Which solvable potential comes closest to a Coulomb-plus-square-root potential for charmonium?

In the continuum in three dimensions, H = −0.625∇² + V(r), in GeV and GeV⁻¹, for two quarks of mass 1.6, with V(r) = −0.35/r + 0.7√r. With n radial nodes, bound the levels (n = 0, ℓ = 1), (n = 1, ℓ = 0), (n = 1, ℓ = 1) and (n = 2, ℓ = 0) by pointwise comparison with solvable potentials. Errors, in brackets, are relative to the kinetic energy.

Bounds are rounded outwards (lower ones down, upper ones up). Errors and the gap come from the printed numbers.

Let U be V plus the centrifugal term. If U − W ≥ c everywhere, min–max puts each level above c plus W's level, and U − W ≤ c puts it below. Each c is proved in interval arithmetic, for rounded parameters. Only some of the forms tried are listed. On each side the last is the best, leaving aside any that barely improves on a simpler one. Errors are measured from the middle of the node count's interval.

For n = 0, ℓ = 1, U = −0.35/r + 0.7√r + 1.25/r², and a validated node count gives 1.4476 < E < 1.4477, with a kinetic energy near 0.369.
- The Coulomb form, W = 0.625[s(s − 1)/r² − b/r], has the level 0.625[−b²/(2n + 2s)²]. With s = 2 and b = 3.02: W = 1.25/r² − 1.8875/r and U − W ≥ 1.7196, tightest at r ≈ 2.7. Adding 0.625[−(3.02/4)²] ≈ −0.3563 gives E ≥ 1.363 (23%).
- The Pöschl–Teller form, W = 0.625[α²s(s − 1)/sinh²(αr) − α²b(b + 1) sech²(αr)], has the level 0.625[−α²(b − s − 2n)²] if b > s + 2n. With α = 0.24, s = 1.69 and b = 5.12: W = 0.0419796/sinh²(0.24r) − 1.1280384 sech²(0.24r) and U − W ≥ 1.8599, tightest at r ≈ 1.7 and 4.0. Adding 0.625[−(0.24·3.43)²] ≈ −0.4235 gives E ≥ 1.436 (3.2%).
- From below, the search found no gain from moving s away from 2 in the Coulomb form.
- The oscillator form, W = 0.625[s(s − 1)/r² + b²r²], has the level 0.625[b(4n + 2s + 1)]. With s = 2 and b = 0.235: W = 1.25/r² + 0.034515625r² and U − W ≤ 0.7898, tightest at r ≈ 3.3. Adding 0.625[0.235·5] ≈ 0.7344 gives E ≤ 1.525 (21%).
- The trigonometric Rosen–Morse form, W = 0.625[s(s − 1)α²/sin²(αr) − bα cot(αr)], has the level 0.625[−b²/(2n + 2s)² + α²(n + s)²] inside a wall at π/α. With α = 0.31, s = 2.4 and b = 3.09: W = 0.20181/sin²(0.31r) − 0.5986875 cot(0.31r) and U − W ≤ 1.37069, tightest at r ≈ 1.7 and 3.9. Adding 0.625[0.744² − (3.09/4.8)²] ≈ 0.0870 gives E ≤ 1.458 (2.8%).
- From above, the search found no gain from moving s away from 2 in the oscillator form.
The gap is 6.0%. This is how far the two best curves lie from U:
r | 1.1 | 1.9 | 3 | 4.3 | 5.8
probability inside r | 2% | 14% | 50% | 85% | 98%
Pöschl–Teller, below | 0.0536 | 0.0011 | 0.0052 | 0.0009 | 0.0383
trigonometric Rosen–Morse, above | 0.0390 | 0.0016 | 0.0036 | 0.0015 | 0.0591

For n = 1, ℓ = 0, U = −0.35/r + 0.7√r, and a validated node count gives 1.6089 < E < 1.6090, with a kinetic energy near 0.407.
- Coulomb, with s = 1 and b = 2.98: W = −1.8625/r and U − W ≥ 1.7102, tightest at r ≈ 2.6. Adding 0.625[−(2.98/4)²] ≈ −0.3469 gives E ≥ 1.363 (60%).
- Pöschl–Teller, with α = 0.31, s = 0.76 and b = 4.58: W = −0.0109554/sinh²(0.31r) − 1.534981275 sech²(0.31r) and U − W ≥ 1.7448, tightest at r ≈ 0.52 and 4.6. Adding 0.625[−(0.31·1.82)²] ≈ −0.1990 gives E ≥ 1.545 (16%).
- Oscillator, with s = 1 and b = 0.184: W = 0.02116r² and U − W ≤ 0.9792, tightest at r ≈ 4.4. Adding 0.625[0.184·7] ≈ 0.8050 gives E ≤ 1.785 (43%).
- Trigonometric Rosen–Morse, with α = 0.35, s = 1.34 and b = 2.15: W = 0.034881875/sin²(0.35r) − 0.4703125 cot(0.35r) and U − W ≤ 1.3742, tightest at r ≈ 0.70 and 4.9. Adding 0.625[0.819² − (2.15/4.68)²] ≈ 0.2873 gives E ≤ 1.662 (13%).

For n = 1, ℓ = 1, U = −0.35/r + 0.7√r + 1.25/r², and a validated node count gives 1.8609 < E < 1.8610, with a kinetic energy near 0.429.
- Coulomb, with s = 2 and b = 4.7: W = 1.25/r² − 2.9375/r and U − W ≥ 2.0454, tightest at r ≈ 3.8. Adding 0.625[−(4.7/6)²] ≈ −0.3835 gives E ≥ 1.661 (47%).
- Pöschl–Teller, with α = 0.18, s = 1.66 and b = 7.9: W = 0.0221859/sinh²(0.18r) − 1.4237775 sech²(0.18r) and U − W ≥ 2.2055, tightest at r ≈ 1.6 and 6.2. Adding 0.625[−(0.18·4.24)²] ≈ −0.3640 gives E ≥ 1.841 (4.7%).
- Oscillator, with s = 2 and b = 0.157: W = 1.25/r² + 0.015405625r² and U − W ≤ 1.1128, tightest at r ≈ 5.3. Adding 0.625[0.157·9] ≈ 0.8831 gives E ≤ 1.996 (31%).
- Trigonometric Rosen–Morse, with α = 0.23, s = 2.64 and b = 4.33: W = 0.1431474/sin²(0.23r) − 0.6224375 cot(0.23r) and U − W ≤ 1.6639, tightest at r ≈ 1.7 and 6.4. Adding 0.625[0.8372² − (4.33/7.28)²] ≈ 0.2170 gives E ≤ 1.881 (4.7%).

For n = 2, ℓ = 0, U = −0.35/r + 0.7√r, and a validated node count gives 1.9866 < E < 1.9867, with a kinetic energy near 0.460.
- Pöschl–Teller, with α = 0.22, s = 0.71 and b = 7.29: W = −0.006228475/sinh²(0.22r) − 1.828131525 sech²(0.22r) and U − W ≥ 2.1069, tightest at r ≈ 0.55 and 6.6. Adding 0.625[−(0.22·2.58)²] ≈ −0.2014 gives E ≥ 1.905 (18%).
- Oscillator, with s = 1 and b = 0.137: W = 0.011730625r² and U − W ≤ 1.2359, tightest at r ≈ 6.3. Adding 0.625[0.137·11] ≈ 0.9419 gives E ≤ 2.178 (42%).
- Trigonometric Rosen–Morse, with α = 0.25, s = 1.62 and b = 3.2: W = 0.039234375/sin²(0.25r) − 0.5 cot(0.25r) and U − W ≤ 1.6717, tightest at r ≈ 0.91 and 7.2. Adding 0.625[0.905² − (3.2/7.24)²] ≈ 0.3898 gives E ≤ 2.062 (16%).

By these comparisons, the step from (n = 0, ℓ = 1) up to (n = 1, ℓ = 0) is between 0.08 and 0.23, which proves their order.